Lowest level of a dodecomino with free and repulsive walls

· A · · ·
· B C · ·
D E F · ·
G H I J K
L · · · ·

In the union of these 12 unit squares, a particle has the energy ∫|∇ψ|² + ∮αψ², so that ∂ψ/∂n + αψ = 0 on the boundary. Here α = 1 along the right of A and the top of C; and α = 0 (free, or Neumann) on every other wall. Bound the lowest eigenvalue λ, in the continuum. Also bound s = ∫ψ² over the walls with α = 1, for the normalized ground state.

Bounds are rounded outwards (lower ones down, upper ones up). Gaps and the bounds on s come from the printed numbers.

A constant ψ gives λ ≤ (1×2)/12 = 1/6. Along a straight run of squares, the energy per unit probability is at least the lowest level of an interval with the same length and end coefficients.

direction | runs | length | α at the ends | level ≥
along x | A | 1 | 0, 1 | 0.7401
along x | BC | 2 | 0, 0 | 0
along x | DEF | 3 | 0, 0 | 0
along x | GHIJK | 5 | 0, 0 | 0
along x | L | 1 | 0, 0 | 0
along y | ABEH | 4 | 0, 0 | 0
along y | CFI | 3 | 0, 1 | 0.1579
along y | DGL | 3 | 0, 0 | 0
along y | J, K | 1 | 0, 0 | 0

No square's two runs are cheaper than B's, so slicing gives only λ ≥ 0.

From above, try a piecewise bilinear ψ with these corner values:

 ·  7  4  ·  ·  ·
 ·  9  7  6  ·  ·
16 14 12 12  ·  ·
16 16 16 17 19 20
18 17 17 18 19 20
18 18  ·  ·  ·  ·

Summed over A to L, ∫|∇ψ|² = (76 + 174 + 184 + 16 + 64 + 124 + 16 + 6 + 12 + 16 + 6 + 4)/6 = 349/3 and ∫ψ² = (1678 + 4056 + 3172 + 8656 + 7600 + 7372 + 10108 + 9804 + 10410 + 11998 + 13692 + 11344)/36 = 49945/18. The integral of ψ² is 220/3 where α = 1. So λ ≤ 3414/49945 ≤ 0.06836.

Hersch's method gives each shared edge its own number p, and adds p∫ψ² over that edge to the energy on one side and −p∫ψ² on the other, which changes nothing in total. Each square then separates into intervals with these Robin coefficients at their ends (α at walls), and λ is at least the lowest square's level. The table gives each interval's two coefficients and its ground state, with rounded constants and coordinates measured within the square, and adds up the exact levels, each rounded down.

square | x ends: ground state | y ends: ground state | level ≥
A | (0, 1): cos(0.860x) | (−0.557, 0): cosh(0.823(1−y)) | 0.7401 − 0.6775 = 0.0626
B | (0, 0.127): cos(0.349x) | (−0.398, 0.557): sinh(0.244(1−y) + 0.47) | 0.1218 − 0.0596 = 0.0622
C | (−0.127, 0): cosh(0.364(1−x)) | (−0.382, 1): sin(0.442(1−y) + 0.42) | −0.1326 + 0.1952 = 0.0626
D | (0, 0.153): cos(0.381x) | (−0.081, 0): cosh(0.289(1−y)) | 0.1455 − 0.0833 = 0.0622
E | (−0.153, 0.018): cosh(0.380(1−x) + 0.047) | (−0.123, 0.398): cos(0.455y + 0.26) | −0.1442 + 0.2068 = 0.0626
F | (−0.018, 0): cosh(0.135(1−x)) | (−0.215, 0.382): cos(0.283y + 0.65) | −0.0182 + 0.0803 = 0.0621
G | (0, 0.051): cos(0.224x) | (−0.064, 0.081): cos(0.108y + 0.53) | 0.0501 + 0.0117 = 0.0618
H | (−0.051, −0.004): cosh(0.236(1−x) − 0.017) | (0, 0.123): cos(0.344y) | −0.0559 + 0.1181 = 0.0622
I | (0.004, −0.136): cosh(0.372x + 0.011) | (0, 0.215): cos(0.448y) | −0.1386 + 0.2004 = 0.0618
J | (0.136, −0.064): cos(0.249x − 0.50) | (0, 0): 1 | 0.0618
K | (0.064, 0): cos(0.250(1−x)) | (0, 0): 1 | 0.0626
L | (0, 0): 1 | (0, 0.064): cos(0.250y) | 0.0626

Hence λ ≥ 0.0618, set by G, I and J. Subdividing tightens this. Each row below uses the optimal p on its grid for the lower bound, and Rayleigh–Ritz with piecewise biquadratic functions for the upper one. Graded parts grow as 1:3:5:… from both ends.

parts per side | numbers p | functions | lower | upper | gap/upper | time
1 | 14 | 69 | 0.0622 | 0.0641 | 3.0% | 5 ms
2 equal | 76 | 233 | 0.06315 | 0.06391 | 1.2% | 10 ms
4 graded | 344 | 849 | 0.06359 | 0.06381 | 0.34% | 20 ms
8 graded | 1456 | 3233 | 0.063733 | 0.063790 | 0.089% | 90 ms
16 graded | 5984 | 12609 | 0.063772 | 0.063788 | 0.025% | 0.5 s

If α = 1 is changed to β, the old ground state shows that the new level is at most 0.063788 + (β − 1)s.

β | lower | upper | hence
0.5 | 0.046592 | 0.046606 | s ≤ 0.0344
0.9 | 0.061278 | 0.061302 | s ≤ 0.0251
1.1 | 0.065942 | 0.065971 | s ≥ 0.0215
1.5 | 0.072525 | 0.072561 | s ≥ 0.0174

The best biquadratic trial state has s = 0.0232, with 62.3% along the top of C and 37.7% along the right of A.